Slicing a valley into transverse oscillators

(a) A particle in two dimensions has H = −∇² + V with V = x⁴/2 − x/2 + (x² + 1)²y² (ħ²/2m = 1). E₀ is its lowest energy. Bound E₀ from below by solving for y at fixed x, and from above by a trial state.
(b) As in (a), with V = x⁴/2 − 3x + (x² + 1)²y².

Bounds are rounded outwards (lower ones down, upper ones up). Gaps and percentages come from the rounded numbers as printed.

(a) At fixed x the y oscillator has energy at least x² + 1. So E₀ is at least the lowest level of a particle on the line, for which now V = x⁴/2 + x² − x/2 + 1. For real W(x), integrating ‖ψ′ + Wψ‖² by parts gives H = A†A + U, with A = d/dx + W and U = V + W′ − W². As A†A ≥ 0, E₀ ≥ inf U, and a number lies under U if the difference can be written with no negative term.

With W = ax, U = x⁴/2 + (1 − a²)x² − x/2 + a + 1, and inf U is largest near a = 1.05. For W = x,
  W′ = 1 and W² = x²
  U = x⁴/2 − x/2 + 2
  U − 44/25 = x⁴/2 − x/2 + 6/25 = (1/2)(x² − 2/5)² + (2/5)(x − 5/8)² + 3/800 ≥ 0
so E₀ ≥ 44/25 = 1.76.

With W = bx + a, U = x⁴/2 + (1 − b²)x² − (2ab + 1/2)x − a² + b + 1, and inf U is largest near a = −0.208 and b = 1.20. For W = 6x/5 − 1/5,
  W′ = 6/5 and W² = 36x²/25 − 12x/25 + 1/25
  U = x⁴/2 − 11x²/25 − x/50 + 54/25
  U − 61/30 = x⁴/2 − 11x²/25 − x/50 + 19/150 = (1/2)(x² − 1/2)² + (3/50)(x − 1/6)² ≥ 0
so E₀ ≥ 61/30 > 2.033.

Upper bound, in the plane. Under ψ², let x and y be independent Gaussians with variances α and β, and means x₀ and 0. The Gaussian has ⟨H⟩ = 1/(4α) + 1/(4β) + x₀⁴/2 + 3x₀²α + 3α²/2 − x₀/2 + β(x₀⁴ + 6x₀²α + 2x₀² + 3α² + 2α + 1), and α = 1/3, β = 1/3 and x₀ = 1/6 give E₀ ≤ 3/4 + 3/4 + 289/2592 + 2737/3888 = 18005/7776 < 2.316.

So 2.033 ≤ E₀ ≤ 2.316, a gap of 11% of the zero-point energy (2.48). Numerically (uncertified) E₀ ≈ 2.2440. On the same scale the lower bounds 1.760 and 2.033 miss it by 20% and 8.5%, and the upper by 2.9%. The problem on the line has its level near 2.2104, so slicing causes 16% of the best lower bound's miss.

(b) At fixed x the y oscillator has energy at least x² + 1. So E₀ is at least the lowest level of a particle on the line, for which now V = x⁴/2 + x² − 3x + 1.

With W = ax², U = (1/2 − a²)x⁴ + x² + (2a − 3)x + 1, and inf U is largest near a = 0.707. For W = 2x²/3,
  W′ = 4x/3 and W² = 4x⁴/9
  U = x⁴/18 + x² − 5x/3 + 1
  U − 1/4 = x⁴/18 + x² − 5x/3 + 3/4 = (25/27)(x − 9/10)² + x⁴/18 + 2x²/27 ≥ 0
so E₀ ≥ 1/4 = 0.25.

With W = bx + a, U = x⁴/2 + (1 − b²)x² − (2ab + 3)x − a² + b + 1, and inf U is largest near a = −1.07 and b = 1.40. For W = 7x/5 − 1,
  W′ = 7/5 and W² = 49x²/25 − 14x/5 + 1
  U = x⁴/2 − 24x²/25 − x/5 + 7/5
  U − 18/25 = x⁴/2 − 24x²/25 − x/5 + 17/25 = (1/2)(x² − 11/10)² + (7/50)(x − 5/7)² + 1/280 ≥ 0
so E₀ ≥ 18/25 = 0.72.

With W = kx² + bx + a, U = (1/2 − k²)x⁴ − 2bkx³ + (−2ak − b² + 1)x² + (−2ab + 2k − 3)x − a² + b + 1, and inf U is largest near a = −0.979, b = 1.08 and k = 0.401. For W = 3x²/8 + 9x/8 − 1,
  W′ = 3x/4 + 9/8 and W² = 9x⁴/64 + 27x³/32 + 33x²/64 − 9x/4 + 1
  U = 23x⁴/64 − 27x³/32 + 31x²/64 + 9/8
  U − 693/625 = 23x⁴/64 − 27x³/32 + 31x²/64 + 81/5000 = (x − 6/5)²[(1/128)(x + 6/5)² + 45x²/128] + x²/1600 ≥ 0
so E₀ ≥ 693/625 > 1.108.

Upper bound, in the plane. The Gaussian has ⟨H⟩ = 1/(4α) + 1/(4β) + x₀⁴/2 + 3x₀²α + 3α²/2 − 3x₀ + β(x₀⁴ + 6x₀²α + 2x₀² + 3α² + 2α + 1), and α = 3/10, β = 3/10 and x₀ = 3/5 give E₀ ≤ 5/6 + 5/6 − 6381/5000 + 25257/25000 = 13132/9375 < 1.401.

So 1.108 ≤ E₀ ≤ 1.401, a gap of 7.7% of the zero-point energy (3.81). Numerically (uncertified) E₀ ≈ 1.2372. On the same scale the lower bounds 0.250, 0.720 and 1.108 miss it by 26%, 14% and 3.4%, and the upper by 4.3%. The problem on the line has its level near 1.1858, so slicing causes 40% of the best lower bound's miss.